Torsional levels of thiophene-2-carbaldehyde

Let φ be the S–C–C–O dihedral angle of thiophene-2-carbaldehyde (SMILES O=Cc1cccs1). In cm⁻¹, on 2π-periodic functions,

H = −(d/dφ)F(d/dφ) + V, F = 1.85 − 0.04 cos φ + 0.12 cos 2φ,
V = 1847 − 146 cos φ − 1675 cos 2φ − 48 cos 3φ + 22 cos 4φ.

V was fitted to MP2/def2-TZVP energies along a relaxed scan (rms error 3 cm⁻¹), and F to the inverse reduced moment of inertia; the rounded numbers define H. Let E₀ < E₁ < … be the levels whose states are even in φ. Bound the ground level E₀ and the spacings above it, and find what they prove about the shape of thiophene-2-carbaldehyde. All claims are about this model, not about experiment.

Bounds, including derived ones, the tabulated min U and any figure marked "at least", are rounded outwards (lower ones down, upper ones up). Percentages come from the printed numbers.

Between 0° and 180°, V peaks at 90° (3544.0). The well at 0° has V = 0.000 and V″ = 6926.00, so its harmonic quantum is √(2·1.93000·6926.00) = 163.506 and its harmonic ground level 81.753. The well at 180° has V = 388.000 and V″ = 5770.00, so its harmonic quantum is √(2·2.01000·5770.00) = 152.300 and its harmonic ground level 464.150.

For any S(φ), Barta's inequality with exp S gives E₀ ≥ min U, where U = V − (FS′)′ − FS′². A cosine series S makes U a polynomial in cos φ, whose minimum is checked by Sturm's theorem.

S = 42 cos φ gives U ≈ 268.220 − 53.180 cos φ − 150.820 cos 2φ − 58.080 cos 3φ + 74.920 cos 4φ, with the minima 81.012 at 6° and 183 at 140°.

S = 42.79 cos φ − 0.194 cos 2φ gives a U with the minima 81.031 at 6° and 81.723 at 135°.

S = 43.854156 cos φ + 0.177363 cos 2φ − 0.2797083 cos 3φ gives a U with the minima 81.149230 at 0°, 81.149231 at 11° and 81.149328 at 106°.

cosines in S | best min U found | distance to the upper bound 81.149503, relative to the zero-point energy 81.1 | time
1 | 81.01 | 0.17% | 80 ms
2 | 81.03 | 0.15% | 100 ms
3 | 81.14923 | 0.00034% | 200 ms

Excited levels need another argument. Keep cos mφ for m ≤ M. Within the omitted waves H ≥ 1.72m², and only the first 4 of them couple back, so a finite matrix bounds every level from below. That floor passes E₂ only from m ≈ √(463.6/1.72) = 16.4. The upper ends are Ritz values, and the results after this table use M = 40. Rows that would repeat the one above are left out.

M | E₀ | E₂ | time
8 | [−309, 117] | [165, 837] | 9 ms
16 | [45, 82] | [215, 464] | 10 ms
24 | [81.14901, 81.14972] | [463.58130, 463.58153] | 20 ms
32 | [81.149502, 81.149503] | [463.581491, 463.581492] | 30 ms

In this table Barta's bound with 3 cosines is passed at M = 32. The lowest harmonic level, 81.753, is too high by at least 0.60.

With E₁ in [402.1535, 402.1536], the spacing E₁ − E₀ is 321.00 to 321.01. The same truncation works in the other sector, where the bounds are subtracted before rounding. Among sin mφ, the lowest level is 161.51 to 161.52 above E₀. E₀ is about 3462.9 below the lowest peak, at 90°.

Which levels belong to the well at 180°? A Ritz vector's residual, over the certified distance to the neighbouring levels, bounds the error in any probability (Davis–Kahan), here by 5×10⁻⁶. The weights from 90° to 180°, with its symmetric images, are:

level | energy | weight
E₀ | [81.149502, 81.149503] | ≤ 0.001
E₁ | [402.1535, 402.1536] | ≤ 0.001
E₂ | [463.581491, 463.581492] | ≥ 0.999

So E₂ is the first of these levels to lie mostly in that range, and it is below the well's rim, 3544.0. That conformer of thiophene-2-carbaldehyde is 382.43 to 382.44 cm⁻¹ above the ground level. Against the well at 0°, the minima alone would say 388.00, and the harmonic levels 382.40.

Gaps and ratios use the printed bounds unless stated. Intermediate decimals and uncertified values are each rounded from full precision.